Second-order bounds on the inverse-distance sum at Cl in SiCl⁺

SiCl⁺ has a bond of 1.97 Å, with z pointing from Si to Cl. Ĥ is the Coulomb Hamiltonian of 10 electrons (20 more are frozen) in 8 orbitals: 7σ² 8σ² 3π⁴ 9σ² of Hartree–Fock (RHF) in cc-pVTZ, and the span of their 3 most occupied MP2 natural virtuals. Its rounded integrals define a finite-basis problem, not the continuum one. Energies are in Eh, with totals counted from E(RHF) = −748.195 Eh. The Fock levels are 7σ −1.374 (88% on Cl), 8σ −0.904 (54% on Cl), 3π −0.739 (92% on Cl), 9σ −0.691 (71% on Si), 4π −0.051 and 10σ 0.165. Percentages are uncertified weights of orbitals on atoms and, below, of vectors in excitations i → a of the RHF determinant (only the largest are listed).

ψ is the lowest of 328 ¹A₁ states (in C₂v), and A is the inverse-distance sum at Cl, Σ1/r over the active electrons, with r measured from the Cl nucleus (in a₀⁻¹). Operators are projected on these states. Enclose ⟨A⟩ in ψ with a width quadratic in the error of the trial states φ: configuration interaction truncated by excitation rank. A sharp floor under the second level may be used. Bounds are rounded outwards. Widths are taken from the printed bounds; other table entries, intermediate steps and diagnostics use unrounded values.

As exceptions, shares of the width and ratios quoted in the text come from the printed numbers. The bound s on the sine of φ's angle to ψ is rounded up.

The one-electron matrix of A has the rounded eigenvalues 0.207, 0.352 (×2), 0.431, 0.819 (×2), 0.844, 0.903. Filling the unrounded ones from either end with 5 pairs gives A₋ = 4.32 ≤ A ≤ A₊ = 7.64. The second ¹A₁ level (96% 3π → 4π), rounded down, is β = 0.309. A verified Cholesky factorization of Ĥ − β plus a rank-one term proves that only ψ lies below it (this step needs the whole matrix, and is not timed below). Let E and a be the means in φ, r = (Ĥ − E)φ, σ = ‖r‖ and f = (A − a)φ. By Temple and Eckart, the sine of φ's angle to ψ is at most s = σ/√(σ² + (β − E)²).

For x ⊥ φ, subtracting [Ĥ, |x⟩⟨φ| − |φ⟩⟨x|] from A leaves ⟨A⟩ unchanged since ψ is an eigenstate (the hypervirial theorem). In φ, the mean becomes a′ = a − 2⟨r, x⟩ and the spread ρ = ‖f − Kx‖, where K is Ĥ − E projected off φ. Splitting ψ along and across φ then puts ⟨A⟩ between a′ ∓ 2sρ + s²(A∓ − a′ ∓ 2σ‖x‖), and solving Kx ≈ f removes the term linear in s.

CISDTQ has E = −0.0577 and σ = 0.01853, so s = 0.01853/√(0.01853² + 0.3667²) ≈ 0.0505. It has a = 6.23597, ‖f‖ = 0.4354 and ⟨r, f⟩ = −0.000223. On f, K has mean 0.74306 and root mean square 0.77594, so the best multiple is x = (0.74306/0.77594²) f = 1.23 f, with ρ = 0.4354×√(1 − (0.74306/0.77594)²) ≈ 0.125. With x minimizing ρ among m vectors f, Kf, …:
m | ms | ρ | ‖x‖ | a′ | 2sρ | lower | upper
0 | – | 0.435 | 0 | 6.23597 | 0.0439 | 6.187 | 6.284
1 | 2 | 0.125 | 0.537 | 6.23652 | 0.0127 | 6.218 | 6.253
2 | 6 | 0.0759 | 0.596 | 6.23611 | 0.00766 | 6.223 | 6.248
4 | 10 | 0.0267 | 0.643 | 6.23645 | 0.00270 | 6.228 | 6.243
8 | 14 | 0.00234 | 0.657 | 6.23640 | 0.000236 | 6.2312 | 6.2403
16 | 20 | 3.05×10⁻⁶ | 0.657 | 6.23640 | 3.08×10⁻⁷ | 6.2314 | 6.2401

At m = 8 the bounds are 6.23640 − 0.000236 − 0.00255×(1.916 + 0.024) and 6.23640 + 0.000236 + 0.00255×(1.404 + 0.024). The two terms in ρ are then 5.2% of the width, against 91% at m = 0. The last x is 75% 3π → 4π and 14% 9σ → 10σ, and its largest contributions to a′ − a are 0.00018 (8σ 3π³ 9σ → 4π³ 10σ²), 0.00010 (3π³ 9σ² → 4π³ 10σ²) and 9.0×10⁻⁵ (8σ² 3π³ → 4π³ 10σ²).

Diagonalization gives 6.23638, from which these errors are counted. Each row uses the first m within 15% of its best width, and the last column divides its width by 0.0238, the distance from RHF's 6.2602 to the uncertified true 6.2364 (A₋ or A₊ marks a bound no better than that):
φ | dimension | σ | s | error of a | of the last a′ | width at m = 0 | m used | lower | upper | relative width
RHF | 1 | 0.290 | 0.684 | 0.024 | −0.0041 | 3.0 | 2 | 4.9 | 7.3 | 100
CISD | 44 | 0.0874 | 0.234 | −0.0058 | 0.00066 | 0.61 | 8 | 6.12 | 6.33 | 8.8
CISDT | 127 | 0.0664 | 0.179 | 0.0033 | 9.1×10⁻⁵ | 0.43 | 8 | 6.17 | 6.29 | 5.0
CISDTQ | 251 | 0.0185 | 0.0505 | −0.00041 | 2.0×10⁻⁵ | 0.097 | 8 | 6.2312 | 6.2403 | 0.38
CISDTQ5 | 309 | 0.00483 | 0.0132 | 3.3×10⁻⁵ | 8.1×10⁻⁷ | 0.025 | 8 | 6.23600 | 6.23667 | 0.028

From CISD to CISDTQ5, s falls 18-fold, the plain width 24-fold and the corrected one 310-fold. The RHF value, 6.260179, is first excluded by CISDTQ, and CISDTQ5 proves that correlation in this space lowers ⟨A⟩ by 0.02350 to 0.02418 a₀⁻¹. Of the uncertified shift, −0.0238, changes of occupation (chiefly 8σ −0.021, 3π −0.048, 9σ −0.015, 4π +0.059 and 10σ +0.026) supply −0.0064. The other −0.0174 is off-diagonal, A_pq times the density matrix, with its largest terms from 3π–4π (4×0.210×(−0.0275) ≈ −0.023), 9σ–10σ (2×0.173×0.0177 ≈ 0.0061) and 8σ–9σ (2×0.214×(−0.00874) ≈ −0.0037).

Changing Si–Cl from 1.97 Å, with new orbitals, CISDTQ5 gives:
Si–Cl | RHF | range | s | m | ρ | a′ | lower | upper
1.70 Å | 6.412 | [4.74, 7.77] | 0.014 | 8 | 0.00094 | 6.39540 | 6.39508 | 6.39568
2.30 Å | 6.143 | [3.97, 7.46] | 0.012 | 16 | 1.2×10⁻⁵ | 6.10960 | 6.10931 | 6.10979
2.70 Å | 6.048 | [3.69, 7.27] | 0.014 | 8 | 0.0017 | 6.00583 | 6.00532 | 6.00613
3.20 Å | 5.95 | [3.45, 7.16] | 0.015 | 16 | 0.00015 | 5.90713 | 5.90658 | 5.90742

So ⟨A⟩ falls at each step from 1.70 Å to 3.20 Å.